Testing ten moments of four fermion modes

The c are fermion operators, and n = c†c. Does any state have these means?
  (a) ⟨n₁n₃⟩ = 0.04, ⟨n₁n₄⟩ = 0.16, ⟨n₂n₃⟩ = 0.2, ⟨n₃n₄⟩ = 0.16, ⟨n₁c†₃c₄⟩ = −0.08, ⟨n₃c†₁c₂⟩ = 0, ⟨n₃c†₁c₄⟩ = 0.08, ⟨n₃c†₂c₄⟩ = 0, ⟨n₄c†₁c₃⟩ = 0.16, ⟨c†₁c†₄c₃c₂⟩ = 0.1
  (b) ⟨n₁n₃⟩ = 0.05, ⟨n₁n₄⟩ = 0.95, ⟨n₂n₃⟩ = 0.25, ⟨n₃n₄⟩ = 0.3, ⟨n₁c†₃c₄⟩ = 0.15, ⟨n₃c†₁c₂⟩ = −0.05, ⟨n₃c†₁c₄⟩ = 0.1, ⟨n₃c†₂c₄⟩ = 0, ⟨n₄c†₁c₃⟩ = −0.1, ⟨c†₁c†₄c₃c₂⟩ = 0.15
  (c) ⟨n₁n₃⟩ = 0.02, ⟨n₁n₄⟩ = 0.08, ⟨n₂n₃⟩ = 0.32, ⟨n₃n₄⟩ = 0.08, ⟨n₁c†₃c₄⟩ = −0.04, ⟨n₃c†₁c₂⟩ = −0.08, ⟨n₃c†₁c₄⟩ = −0.04, ⟨n₃c†₂c₄⟩ = 0.16, ⟨n₄c†₁c₃⟩ = −0.08, ⟨c†₁c†₄c₃c₂⟩ = 0.16
  (d) ⟨n₁n₃⟩ = 0.36, ⟨n₁n₄⟩ = 0.24, ⟨n₂n₃⟩ = 0.04, ⟨n₃n₄⟩ = 0.16, ⟨n₁c†₃c₄⟩ = 0.12, ⟨n₃c†₁c₂⟩ = −0.12, ⟨n₃c†₁c₄⟩ = 0.24, ⟨n₃c†₂c₄⟩ = −0.08, ⟨n₄c†₁c₃⟩ = −0.08, ⟨c†₁c†₄c₃c₂⟩ = 0.06

(a) For A = x₁·c₃c₁ + x₂·c₄c₁ + x₃·c₃c₂ + x₄·c₄c₃ with real x, every state has ⟨A†A⟩ = xᵀMx ≥ 0 (the D condition). Here Mᵢⱼ is the real part of ⟨Oᵢ†Oⱼ⟩, for the operators O in A. The given means are real, so the adjoint of each operator has the same mean:
  M₁₁ = ⟨n₁n₃⟩; M₁₂ = ⟨n₁c†₃c₄⟩; M₁₃ = ⟨n₃c†₁c₂⟩; M₁₄ = −⟨n₃c†₁c₄⟩
  M₂₂ = ⟨n₁n₄⟩; M₂₃ = ⟨c†₁c†₄c₃c₂⟩; M₂₄ = ⟨n₄c†₁c₃⟩
  M₃₃ = ⟨n₂n₃⟩; M₃₄ = −⟨n₃c†₂c₄⟩
  M₄₄ = ⟨n₃n₄⟩
With the given numbers, M = [[0.04, −0.08, 0, −0.08], [−0.08, 0.16, 0.1, 0.16], [0, 0.1, 0.2, 0], [−0.08, 0.16, 0, 0.16]]. No principal 2 × 2 minor is negative. Completing squares,
  50xᵀMx = (5/2)(x₂ + 2x₃)² + 2(x₁ − 2x₂ − 2x₄)² − (5/2)x₂².

The squared forms are independent, so a negative coefficient makes xᵀMx negative for some x, and no state has these means. For example, A = c₃c₁ + 2c₄c₁ − c₃c₂ − c₄c₃ demands ⟨n₁n₃⟩ + 4⟨n₁n₄⟩ + ⟨n₂n₃⟩ + ⟨n₃n₄⟩ + 4⟨n₁c†₃c₄⟩ − 2⟨n₃c†₁c₂⟩ + 2⟨n₃c†₁c₄⟩ − 2⟨n₃c†₂c₄⟩ − 4⟨n₄c†₁c₃⟩ − 4⟨c†₁c†₄c₃c₂⟩ ≥ 0, but 0.04 + 4·0.16 + 0.2 + 0.16 + 4·(−0.08) + 2·0.08 − 4·0.16 − 4·0.1 = −0.16.

(b) With the given numbers, M = [[0.05, 0.15, −0.05, −0.1], [0.15, 0.95, 0.15, −0.1], [−0.05, 0.15, 0.25, 0], [−0.1, −0.1, 0, 0.3]]. Completing squares,
  20xᵀMx = (2/3)(−x₁ − x₂ + 3x₄)² + (1/3)(x₁ + 7x₂ − 3x₃)² + 2(x₂ + 5x₃)² − 48x₃².

No state has these means: A = 4c₃c₁ − c₄c₁ + c₃c₂ + c₄c₃ demands 16⟨n₁n₃⟩ + ⟨n₁n₄⟩ + ⟨n₂n₃⟩ + ⟨n₃n₄⟩ − 8⟨n₁c†₃c₄⟩ + 8⟨n₃c†₁c₂⟩ − 8⟨n₃c†₁c₄⟩ − 2⟨n₃c†₂c₄⟩ − 2⟨n₄c†₁c₃⟩ − 2⟨c†₁c†₄c₃c₂⟩ ≥ 0, but 16·0.05 + 0.95 + 0.25 + 0.3 − 8·0.15 + 8·(−0.05) − 8·0.1 − 2·(−0.1) − 2·0.15 = −0.2.

(c) With the given numbers, M = [[0.02, −0.04, −0.08, 0.04], [−0.04, 0.08, 0.16, −0.08], [−0.08, 0.16, 0.32, −0.16], [0.04, −0.08, −0.16, 0.08]]. Completing squares,
  50xᵀMx = (x₁ − 2x₂ − 4x₃ + 2x₄)².

No square has a negative coefficient, which proves nothing by itself. But the means are those of 4|1100⟩ − |1010⟩ + 2|1001⟩ + 4|0110⟩ + 3|0101⟩ − 2|0011⟩ (created in the order of the modes), of squared norm 50.

(d) With the given numbers, M = [[0.36, 0.12, −0.12, −0.24], [0.12, 0.24, 0.06, −0.08], [−0.12, 0.06, 0.04, 0.08], [−0.24, −0.08, 0.08, 0.16]]. Completing squares,
  50xᵀMx = (1/2)(−6x₁ + 3x₂ + 2x₃ + 4x₄)² + (5/6)(6x₁ + 3x₂ − 4x₄)² − (10/3)(−3x₁ + 2x₄)².

No state has these means: A = c₃c₁ − c₄c₁ + 2c₃c₂ demands ⟨n₁n₃⟩ + ⟨n₁n₄⟩ + 4⟨n₂n₃⟩ − 2⟨n₁c†₃c₄⟩ + 4⟨n₃c†₁c₂⟩ − 4⟨c†₁c†₄c₃c₂⟩ ≥ 0, but 0.36 + 0.24 + 4·0.04 − 2·0.12 + 4·(−0.12) − 4·0.06 = −0.2.